Zero-point energy of ¹³⁸Ba⁷⁹Br from local energies

The ²Σ⁺ state of ¹³⁸Ba⁷⁹Br, not rotating and with electron spin ignored, is modelled in cm⁻¹ on the whole line by

H = −0.4064 d²/dx² + V, V = 21780y² − 800y³ + 600y⁴, y = 1 − e⁻ˣ < 1.

Here x = 1.1(r − 2.894) for a bond length r in Å, and the reduced mass 50.194 u gives the kinetic coefficient K = 0.4064. V was fitted to CCSD(T)/def2-TZVPP energies from 2.63 to 3.24 Å (rms error 0.2 cm⁻¹ about its unrounded minimum) and made to keep a single well outside that range; the rounded numbers define H.

Enclose the lowest eigenvalue E₀, and test the spectroscopic formulas for ¹³⁸Ba⁷⁹Br against it. All claims are about this model, not about experiment.

Bounds, including any figure marked "at least", are rounded outwards (lower ones down, upper ones up). Slacks and percentages come from the printed numbers.

Expanding, V = 21780(x² − 1.037x³ + 0.666x⁴ + …). Perturbation theory then gives levels Y₀₀ + ωₑ(v + ½) − ωₑxₑ(v + ½)², with ωₑ = 2√(0.4064·21780) = 188.1636734, ωₑxₑ = 0.4130259 and Dunham's constant Y₀₀ = 0.0059443.

A Morse curve D(y − η)² has levels (2v + 1)√(KD)(1 − η) − K(v + ½)². With D = 21514 and η = 1.2×10⁻⁵, V minus that curve is about −3.098×10⁻⁶ + 0.5163y + 266y² − 800y³ + 600y⁴, which is at least −0.001 (lowest at y = −0.001). So

E₀ ≥ √(0.4064·21514)·0.999988 − 0.4064/4 − 0.001 ≥ 93.401.

For A = d/dx + W(y), H = K A†A + U with U = V − KW² + K(1 − y)dW/dy, so E₀ ≥ min U. A linear W repeats the Morse comparison. A term wy² in W would cancel the −800y³ at w ≈ −4.25, and keeps U bounded below for |w| < √(600/0.4064) = 38.4. Take

W = −0.51836 + 231.523y − 4.25y²,
U ≈ 93.98175 + 0.0006196y − 2.555y² − 0.2269y³ + 592.7y⁴.

U has minima 93.97899 at y = −0.046 and 93.97900 at y = 0.047, so E₀ ≥ 93.9789. That removes 99% of the Morse bound's slack. It is still 0.0056 under the best upper bound below, 93.98450925. In an uncertified grid solution the discarded K⟨A†A⟩ accounts for under 10⁻⁵ cm⁻¹, and the rest is the mean of U above the bound.

From above, take φ = exp(−230.97x − 231.5e⁻ˣ). Integrating by parts, 463⟨yⁿ⁺¹⟩ = (1.06 − n)⟨yⁿ⟩ + n⟨yⁿ⁻¹⟩, so ⟨y⟩ = 0.002289, ⟨y²⟩ = 0.00216012390, ⟨y³⟩ = 5.5039×10⁻⁶ and ⟨y⁴⟩ = 1.3973×10⁻⁵. The kinetic energy is 0.4064·230.97/2, and

E₀ ≤ ⟨H⟩ ≈ 46.9331040 + 47.0474985 − 0.0044031 + 0.0083841, at most 93.984584.

The local energy Hφ/φ ≈ 93.9674 + 5.645y + 0.1096y² − 800y³ + 600y⁴ has variance σ² = 0.041783. Also V ≥ 21500y², which puts E₁ above 279.5. Temple's inequality, E₀ ≥ ⟨H⟩ − σ²/(E₁ − ⟨H⟩), then lowers ⟨H⟩ by 0.041783/(279.5 − 93.984584) ≈ 0.0002252, to E₀ ≥ 93.984358.

Now multiply φ by a polynomial F(y). Any positive ψ gives Barta's bound E₀ ≥ min Hψ/ψ, which is the factorization with W = −ψ′/ψ; a linear program chooses F for it. Temple's bound uses the F of lowest energy (Ritz's). Each slack is the distance below 93.98450925, relative to the anharmonic shift |E₀ − ωₑ/2| = 0.0973.

degree ≤ | Barta | slack | Temple | slack | Ritz (upper) | time
0 | −100.286 | 200000% | 93.984358 | 0.16% | 93.984584 | 200 ms
2 | none better | – | 93.98436 | 0.15% | 93.984577 | 400 ms
4 | none better | – | 93.98450924 | 1.0×10⁻⁵% | 93.98450925 | 500 ms
6 | none better | – | 93.98450924 | 1.0×10⁻⁵% | 93.98450925 | 1.1 s
8 | none better | – | 93.98450924 | 1.0×10⁻⁵% | 93.98450925 | 2.1 s

As x → ∞ (y → 1) the local energy tends to V(1) − Kp² = 21580 − 0.4064·230.97² = −100.27806176 for every F that is positive at y = 1, because φ decays faster than the true state. No Barta bound of this form can pass that value.

No Barta bound in the table passes Temple's for φ alone. For ¹³⁸Ba⁷⁹Br the best enclosure is 93.98450924 ≤ E₀ ≤ 93.98450925 cm⁻¹. Hence ωₑ/2 = 94.0818 is too high by at least 0.097, ωₑ/2 − ωₑxₑ/4 = 93.97858 is too low by at least 0.0059 and ωₑ/2 − ωₑxₑ/4 + Y₀₀ = 93.9845245 is too high by at least 1.5×10⁻⁵.

Gaps and ratios use the printed bounds unless stated. Intermediate decimals and uncertified values are each rounded from full precision, but the tested formulas use the printed constants. The final lower bound is the table's at degree 4, and the worked certificates are lower rungs.